Two fermions and an impurity in a one-dimensional trap

Two identical fermions A of mass 1 and an atom B of mass 4 move on a continuous line, each in a harmonic trap with ħ = ω = 1. Pairs repel by gδ(x − x′), with g(AB) = 2. E is the lowest level of even parity of the internal motion, without the centre of mass's ½.

Bounds are rounded outwards (lower ones down, upper ones up). Gaps come from the printed numbers.

In mass-scaled coordinates this is a plane oscillator, where a pair of reduced mass μ makes a δ line of strength γ = g√μ: 2√(4/5) = 1.7889 for AB. Each ordering fills a wedge of angle φ, with cos²φ = (1/2) × (4/5)/1² = 2/5 (50.768°) for AAB and cos²φ = (4/5) × (4/5)/4² = 1/25 (78.463°) for ABA. Free levels are 3, 5, 5, 7, 7, 7, 9, 9, …, and hard cores on all three pairs give 1 + 180°/50.768° in AAB, so 3 ≤ E ≤ 4.546.

In the free state with (1, 1) quanta along and across AA, √π V = 2 × 1.7889 × 18/25 ≈ 2.576, so first order estimates 3 + 2.576/√π = 4.453.

Weinstein weakens each line by letting it act on only n Hermite modes. With G their free resolvent, each negative eigenvalue of 1/γ + G(ε) is a level lifted above ε. Take ε = 3.29 and the mode exp(−x²/2), which leaves 2.79 for the motion across. On one line G = Γ(−1.145)/2Γ(−0.645) = −0.8577. Between lines √π G = Σⱼ C(2j, j) 4⁻ʲ cos²ʲφ/(2j + 1 − ε):
AB and the other AB: −1/2.29 − (1/50)/0.29 + (3/5000)/1.71 + 2.00×10⁻⁵/3.71 + 7.00×10⁻⁷/5.71 + …, so the whole series gives G = −0.2851.
On the normalized difference of the AB modes, 1/γ + G = 0.5590 − 0.8577 + 0.2851 ≈ −0.014. Of one free level under 3.29, none can stay, so E ≥ 3.29. At 3.34, 0.129 lifts zero of one, too few.

Rayleigh–Ritz with polynomials in each wedge's polar coordinates gives upper bounds. Gaps are relative to the shift from 3, about 0.873.
n | trial functions | lower | upper | gap | time
1 | hard cores | 3.29 | 4.55 | 144% | 40 ms
2 | 10 | 3.869 | 3.925 | 6.4% | 50 ms
4 | 36 | 3.873428 | 3.873490 | 0.0071% | 50 ms
8 | 78 | 3.8734824 | 3.8734851 | 0.00031% | 60 ms
16 | 170 | 3.87348485 | 3.87348503 | 2.1×10⁻⁵% | 90 ms
So 3.87348485 ≤ E ≤ 3.87348503.

The same methods enclose the other low levels of this symmetry.
level | free | bounds (lower at n = 8) | all cores hard
second | 5 | [5.152950, 5.152952] | 1 + 360°/78.463° ≈ 5.588 in ABA
third | 5 | [5.816044, 5.816057] | 3 + 180°/50.768° ≈ 6.546 in AAB
fourth | 7 | [7.133473, 7.133476] | 3 + 360°/78.463° ≈ 7.588 in ABA
fifth | 7 | [7.475662, 7.475664] | 1 + 360°/50.768° ≈ 8.091 in AAB
sixth | 7 | [7.773854, 7.773896] | 5 + 180°/50.768° ≈ 8.546 in AAB

Scaling all couplings:
g(AB) | lower at n = 16 | upper
0.2 | 3.1376637 | 3.1376638
1 | 3.5571116 | 3.5571117
4 | 4.1708086 | 4.1708090
20 | 4.4751917 | 4.4751922